Testing a local energy checked on a grid for a quadratic-plus-quartic potential on the line

(a) A particle on the line has H = −d²/dx² + V with V = x⁴ + x²/2 (ħ²/2m = 1). E₀ is its lowest energy. The ground state has no node, so work among even states. By symmetry all formulas are written for x > 0. Let C be the least value of Hξ/ξ at x = 1/2, 1 and 2, where ξ > 0 has −ξ′/ξ = x²/2 + x. Prove or refute the claim E₀ ≥ C.
(b) As in (a), with V = x⁴ + 2x² and −ξ′/ξ = x² + x/2.
(c) As in (a), with V = x⁴ + 9x² and −ξ′/ξ = x² + x.

Bounds are rounded outwards (lower ones down, upper ones up), and in the proof C is rounded towards E₀. Gaps and percentages come from the rounded numbers as printed.

(a) The local energy is x⁴ + x²/2 + (x + 1) − (x⁴/4 + x³ + x²) = 3x⁴/4 − x³ − x²/2 + x + 1, with the values
  x = 1/2: 3/64 − 1/8 − 1/8 + 1/2 + 1 = 83/64
  x = 1: 3/4 − 1 − 1/2 + 1 + 1 = 5/4
  x = 2: 12 − 8 − 2 + 2 + 1 = 5
so C = 5/4 = 1.25. But as x → 0 it tends to 1, which is lower, so Barta's inequality with ξ does not give C.

The state ψ = e^(−ax²/2) has ⟨xⁿ⁺²⟩/⟨xⁿ⟩ = (n + 1)/(2a), and kinetic energy a/2. So ⟨H⟩ = a/2 + 3/(4a²) + 1/(4a), which has a minimum near a = 1.56, and a = 8/5 gives E₀ ≤ 4/5 + 75/256 + 5/32 = 1599/1280 < 1.24922. That is less than C, so the claim is false.

A valid lower bound. For real W(x), integrating ‖ψ′ + Wψ‖² by parts gives H = A†A + U, with A = d/dx + W and U = V + W′ − W² (W(0) = 0 leaves no boundary term). As A†A ≥ 0, E₀ ≥ inf U, and a number lies under U if the difference can be written with no negative term. With W = bx² + ax, U = (1 − b²)x⁴ − 2abx³ + (1/2 − a²)x² + 2bx + a, and inf U is largest near a = 1.13 and b = 0.304. For W = x²/4 + 9x/8,
  W′ = x/2 + 9/8 and W² = x⁴/16 + 9x³/16 + 81x²/64
  U = 15x⁴/16 − 9x³/16 − 49x²/64 + x/2 + 9/8
  U − 9/8 = 15x⁴/16 − 9x³/16 − 49x²/64 + x/2 = x(x − 3/4)²(15x/16 + 25/32) + (31/512)x(x − 1)² + x³/512 ≥ 0
so E₀ ≥ 9/8 = 1.125.

So 1.12500 ≤ E₀ ≤ 1.24922, a gap of 10% of the zero-point energy. Numerically (uncertified) E₀ ≈ 1.233347. On the same scale the lower bound misses it by 8.8%, and the upper by 1.3%. C = 1.25 lies above the numerical E₀ by 1.4% of that scale.

(b) The local energy is x⁴ + 2x² + (2x + 1/2) − (x⁴ + x³ + x²/4) = −x³ + 7x²/4 + 2x + 1/2, with the values
  x = 1/2: −1/8 + 7/16 + 1 + 1/2 = 29/16
  x = 1: −1 + 7/4 + 2 + 1/2 = 13/4
  x = 2: −8 + 7 + 4 + 1/2 = 7/2
so C = 29/16 > 1.812. But as x → 0 it tends to 1/2, which is lower, so Barta's inequality with ξ does not give C.

The state ψ = e^(−ax²/2) has ⟨xⁿ⁺²⟩/⟨xⁿ⟩ = (n + 1)/(2a), and kinetic energy a/2. So ⟨H⟩ = a/2 + 3/(4a²) + 1/a, which has a minimum near a = 1.89, and a = 2 gives E₀ ≤ 1 + 3/16 + 1/2 = 27/16 < 1.688. That is less than C, so the claim is false.

A valid lower bound. With W = bx² + ax, U = (1 − b²)x⁴ − 2abx³ + (2 − a²)x² + 2bx + a, and inf U is largest near a = 1.61 and b = 0.213. For W = x²/5 + 8x/5,
  W′ = 2x/5 + 8/5 and W² = x⁴/25 + 16x³/25 + 64x²/25
  U = 24x⁴/25 − 16x³/25 − 14x²/25 + 2x/5 + 8/5
  U − 8/5 = 24x⁴/25 − 16x³/25 − 14x²/25 + 2x/5 = x(x − 2/3)²(24x/25 + 71/150) + (1/6)x(x − 16/15)² ≥ 0
so E₀ ≥ 8/5 = 1.6.

So 1.600 ≤ E₀ ≤ 1.688, a gap of 5.2% of the zero-point energy. Numerically (uncertified) E₀ ≈ 1.6778. On the same scale the lower bound misses it by 4.6%, and the upper by 0.61%. C = 1.8125 lies above the numerical E₀ by 8.0% of that scale.

(c) The local energy is x⁴ + 9x² + (2x + 1) − (x⁴ + 2x³ + x²) = −2x³ + 8x² + 2x + 1, with the values
  x = 1/2: −1/4 + 2 + 1 + 1 = 15/4
  x = 1: −2 + 8 + 2 + 1 = 9
  x = 2: −16 + 32 + 4 + 1 = 21
so C = 15/4 = 3.75. But at x = 6 it is −432 + 288 + 12 + 1 = −131, which is lower, so Barta's inequality with ξ does not give C.

The state ψ = e^(−ax²/2) has ⟨xⁿ⁺²⟩/⟨xⁿ⟩ = (n + 1)/(2a), and kinetic energy a/2. So ⟨H⟩ = a/2 + 3/(4a²) + 9/(2a), which has a minimum near a = 3.15, and a = 3 gives E₀ ≤ 3/2 + 1/12 + 3/2 = 37/12 < 3.0834. That is less than C, so the claim is false.

A valid lower bound. With W = bx² + ax, U = (1 − b²)x⁴ − 2abx³ + (9 − a²)x² + 2bx + a, and inf U is largest near a = 3.05 and b = 0.0914. For W = x²/10 + 61x/20,
  W′ = x/5 + 61/20 and W² = x⁴/100 + 61x³/100 + 3721x²/400
  U = 99x⁴/100 − 61x³/100 − 121x²/400 + x/5 + 61/20
  U − 61/20 = 99x⁴/100 − 61x³/100 − 121x²/400 + x/5 = (99/100)x²(x − 1/2)² + (19/50)x(x − 55/76)² + 3x/3040 ≥ 0
so E₀ ≥ 61/20 = 3.05.

So 3.0500 ≤ E₀ ≤ 3.0834, a gap of 1.1% of the zero-point energy. Numerically (uncertified) E₀ ≈ 3.07859. On the same scale the lower bound misses it by 0.93%, and the upper by 0.16%. C = 3.75 lies above the numerical E₀ by 22% of that scale.